Temple's inequality for a quadratic-plus-quartic potential in three dimensions

(a) A particle in three dimensions has H = −∇² + V with V = r⁴/20 + 9r² (ħ²/2m = 1). E₀ is its lowest energy. Enclose E₀ from the mean and variance of H in simple states, with a proved bound on the next level.
(b) As in (a), with V = 2r⁴ + 9r².

Bounds are rounded outwards (lower ones down, upper ones up), and energy variances are rounded up. Gaps and percentages come from the rounded numbers as printed.

(a) The ground state has no node, so work among radial states. Here ∇²ψ = ψ″ + 2ψ′/r, with weight r².

Let E₁ be the next level in this sector. The harmonic potential V₀ = 9r² has levels eₙ = 3(4n + 3). Since
  V − V₀ = r⁴/20 ≥ 0
min–max gives E₁ ≥ 21.

If E₁ ≥ ρ, then (H − E₀)(H − ρ) ≥ 0, so a state of mean energy η < ρ and variance σ² gives Temple's bounds η − σ²/(ρ − η) ≤ E₀ ≤ η. Take ρ = 21.

For ψ = φ = e^(−3r²/2), (H − 9)ψ = (r⁴/20)φ. Averaging over the normalized φ², ⟨rⁿ⁺²⟩/⟨rⁿ⟩ = (n + 3)/6, so ⟨r⁴⟩ = 5/12 and ⟨r⁸⟩ = 35/48. Then
  (ψ, (H − 9)ψ) = ⟨r⁴/20⟩ = 1/48
  ‖(H − 9)ψ‖² = ⟨r⁸/400⟩ = 7/3840
so η = 9 + 1/48 = 433/48 and σ² = 7/3840 − (1/48)² = 1/720. Thus E₀ ≥ 433/48 − (1/720)/(21 − 433/48) > 9.020717.

So 9.020717 ≤ E₀ ≤ 9.020834, a gap of 0.0013% of the zero-point energy. Numerically (uncertified) E₀ ≈ 9.0207284. On the same scale the lower bound misses it by 0.00013%, and the upper by 0.0012%. By Eckart's inequality this state has a squared overlap of at least (ρ − η)/(ρ − E₀) ≥ (575/48)/(21 − 9.020717) ≥ 0.9999902 with the true one.

(b) The harmonic potential V₀ = 49r²/4 has levels eₙ = (7/2)(4n + 3). Since
  V − V₀ + 4/3 = 2r⁴ − 13r²/4 + 4/3 = 2(r² − 13/16)² + 5/384 ≥ 0
min–max gives E₁ ≥ 49/2 − 4/3 = 139/6.

Take ρ = 139/6.

For ψ = φ = e^(−7r²/4), (H − 21/2)ψ = (2r⁴ − 13r²/4)φ. Averaging over the normalized φ², ⟨rⁿ⁺²⟩/⟨rⁿ⟩ = (n + 3)/7, so ⟨r²⟩ = 3/7, ⟨r⁴⟩ = 15/49, ⟨r⁶⟩ = 15/49 and ⟨r⁸⟩ = 135/343. Then
  (ψ, (H − 21/2)ψ) = ⟨2r⁴ − 13r²/4⟩ = 30/49 − 39/28 = −153/196
  ‖(H − 21/2)ψ‖² = ⟨4r⁸ − 13r⁶ + 169r⁴/16⟩ = 540/343 − 195/49 + 2535/784 = 4545/5488
so η = 21/2 − 153/196 = 1905/196 and σ² = 4545/5488 − (153/196)² < 0.219. Thus E₀ ≥ 1905/196 − 0.219/(139/6 − 1905/196) > 9.7031.

So 9.7031 ≤ E₀ ≤ 9.7194, a gap of 0.17% of the zero-point energy. Numerically (uncertified) E₀ ≈ 9.71127. On the same scale the lower bound misses it by 0.084%, and the upper by 0.084%. By Eckart's inequality this state has a squared overlap of at least (ρ − η)/(ρ − E₀) ≥ (7907/588)/(139/6 − 9.7031) ≥ 0.9987 with the true one.